The ground-state spin of spins 3/2 on a doubly bridged pair of tetrahedra

All 8 sites have spin s = 3/2. H = Σ J Sᵢ·Sⱼ over 14 bonds:
J = 1 on 1–2, 1–3, 1–4, 2–3, 2–4, 3–4, 3–6, 4–5, 5–6, 5–7, 5–8, 6–7, 6–8, 7–8
Without diagonalizing, which total spin from 0 to 12 has the least energy E(S)? M is the total Sᶻ.

Bounds are rounded outwards (lower ones down, upper ones up). Differences and the percentage come from the printed bounds.

Lieb–Mattis fails on the loop 1–2–3–1, with its 3 antiferromagnetic bonds. A best collinear state turns 2, 3, 5, 7 down and frustrates 1–4, 2–3, 5–7, 6–8, for an energy −31.5 + 2×9 = −13.5 and |M| = 0.

S(A) sums the spins on the sites A, and a ⊗ b → c gives the sizes of two spins and of their sum. In a coupled state Sᵢ acts as gᵢS(A) (projection theorem), with g = 1 at first. Joining A to B adds the energy K times the product S(A)·S(B), where K = Σ J gᵢgⱼ over the bonds between them:
  Align S(3,5) to 3: g = 1/2.
  Align S(4,6) to 3: g = 1/2.
  S₇ with S₈, 3/2 ⊗ 3/2 → 0: product (0 − 3.75 − 3.75)/2 = −3.75, K = 1, energy −3.75.
  S₁ with S₂, 3/2 ⊗ 3/2 → 0: product (0 − 3.75 − 3.75)/2 = −3.75, K = 1, energy −3.75.
  S(3,5) with S(4,6), 3 ⊗ 3 → 0: product (0 − 12 − 12)/2 = −12, K = 4×1×(1/2)×(1/2) = 1, energy −12.
So min E ≤ −2×3.75 − 12 = −19.5, with S = 0. DMRG finds nothing lower, which leaves E(0) ≤ −19.5. Any sector with a lower bound above that is out.

Split H − 2M into solvable pieces, whose minima add up to a lower bound. M′ is a piece's own M:
  S₃·S₆ is least at 3/2 ⊗ 3/2 → 0: −3.75; likewise S₄·S₅
  0.5 S(1,2,3,4)² − 2M′ is least at spin 1: 0.5×2 − 2×1 = −1; likewise S(5,6,7,8)²
The pieces' fields total 2 on every site. Subtract the squares' s(s+1) terms, 15. The sum is −2×3.75 − 2×1 − 15 = −24.5, so at M = S, E(S) ≥ −24.5 + 2S. That reaches −19.5 at S ≈ 2.50, and excludes S ≥ 3.

A moment bound minimizes ⟨H⟩ requiring only ⟨O†O⟩ ≥ 0 for spin polynomials O of a given degree (at degree 3, scalars and vectors on connected sites), and that S² acts as S(S+1) in the moments used. Optimality adds two facts about a sector's lowest state: ⟨[H, Sᵢ·Sⱼ×Sₖ]⟩ = 0, and ⟨[O, [H, O]]⟩ ≥ 0 for O = Σ c Sᵢ·Sⱼ. Certified bounds on E(S) (costs are for S = 0), with a dash where one wasn't run:
S | multiplets | degree 1 (7 moments, <0.1 s) ≥ | degree 2 (67, <0.1 s) ≥ | + optimality (67, <0.1 s) ≥ | + degree 3 (278, 0.7 s) ≥ | trial ≤
0 | 364 | −22.501 | −19.501 | −19.501 | −19.501 | −19.500
1 | 1000 | −22.001 | −18.983 | −18.978 | −18.922 | −18.804
2 | 1400 | −21.001 | −17.951 | – | – | –
The spins not listed are already excluded.

Degree 1 removes none; degree 2 removes S = 1 and 2. E(0) is enclosed to 0.001 (0.0051% of 19.5). So the ground state has S = 0, as the collinear state suggests. The lowest level of another spin lies between −18.922 + 19.5 = 0.578 and −18.804 + 19.501 = 0.697 higher.

Uncertified, symmetrized ⟨Sᵢ·Sⱼ⟩ at S = 0 in the last relaxation (trial state in brackets), for one bond of each symmetry class: −3.75 (−3.75) on 1–2, 0.00 (0.00) on 1–3, −3.00 (−3.00) on 3–4, −3.00 (−3.00) on 3–6.